Local energies of the spin-1 XYZ chain

Each site n ∈ ℤ has a spin Sₙ of length 1 (ħ = 1), and

H = Σₙ [−SˣₙSˣₙ₊₁ − 0.25 SʸₙSʸₙ₊₁ − 0.4 SᶻₙSᶻₙ₊₁].

Bound the ground-state energy per site, e, by Barta's inequality with Jastrow functions.

Bounds are rounded outwards (lower ones down, upper ones and ⟨H⟩ up), but a fraction's decimal after ≈ is rounded to the nearest. Gaps come from the printed bounds.

No off-diagonal element in the z basis is positive. The ground state is then nonnegative, so for any ψ > 0, e is an average of the local energy Hψ/ψ per site over configurations, and at least its minimum. For spins of length s and z component m, put ψ = φ Π √binomial(2s, s + m). A step from m to m ± 1 then contributes s ∓ m in place of a square root. In patterns, +, 0 and − are m = 1, 0 and −1.

For φ = 1 the local energy is −1.15 on the repeated pattern +, −1 on 0, −0.85 on +−, −1.05 on ++0 and −1.075 on +++0, and a search of all patterns finds nothing lower than −1.15.

For φ = Πₙ u^((Sᶻₙ)²), lowering Sᶻₙ and lowering Sᶻₙ₊₁ multiplies φ by u^(−2Sᶻₙ − 2Sᶻₙ₊₁ + 2); lowering Sᶻₙ and raising Sᶻₙ₊₁, by u^(−2Sᶻₙ + 2Sᶻₙ₊₁ + 2) (with the values before the move).

pattern | local energy | at u = 24/23
+ | −0.4 − 0.75u⁻² | −1.0888
0 | −u² | −1.0888
+0 | −1 | −1.0000
+− | 0.4 − 1.25u⁻² | −0.7480
+000 | −0.5 − 0.5u² | −1.0444

Each piece of the local energy depends on at most two consecutive spins, so a configuration is a path through overlapping words, and the lowest is a cycle. The table shows a few, including the lowest from a search of them all, the pattern 0, so e ≥ −576/529 ≈ −1.0888.

A matrix-product state of bond dimension 16 gives e ≤ −1.002021. Each row below optimizes one factor for every product of z components of its type and of even degree. The factors printed above were simplified, so a row of the same type can do better. A gap is the distance to −1.002021 as a fraction of |e| ≈ 1.002021.

products | factors | e ≥ | gap | some lowest patterns | ⟨H⟩ in ψ | time
one site | 1 | −1.08882 | 8.7% | +, 0 | −0.9981 | 0.01 s
pairs, distance ≤ 1 | 2 | −1.020 | 1.8% | +, 0, +− | −1.00189 | 0.01 s
pairs, distance ≤ 2 | 3 | −1.0062 | 0.42% | +, 0, +−0 | −1.00201 | 0.01 s
pairs, distance ≤ 3 | 4 | −1.0045 | 0.25% | +, 0, +− | −1.00201 | 0.04 s
pairs, distance ≤ 4 | 5 | −1.0039 | 0.19% | +, 0, ++−− | not computed | 0.3 s
degree ≤ 4, distance ≤ 2 | 8 | −1.0042 | 0.22% | +, 0, ++0 | −1.00201 | 0.03 s
degree ≤ 4, distance ≤ 3 | 17 | −1.00240 | 0.038% | +, +0, 00− | −1.002021 | 0.2 s

So local energies and that state give −1.00240 ≤ e ≤ −1.002021. The lower bound comes from the optimized factors of the row “degree ≤ 4, distance ≤ 3”, by a separate certificate that is not printed. For comparison, locally translation-invariant density matrices on four spins give e ≥ −1.002116 (0.05 s), a gap of 0.000095, which is 4.0 times narrower than the 0.000379 of local energies. Altogether, with those density matrices, −1.002116 ≤ e ≤ −1.002021.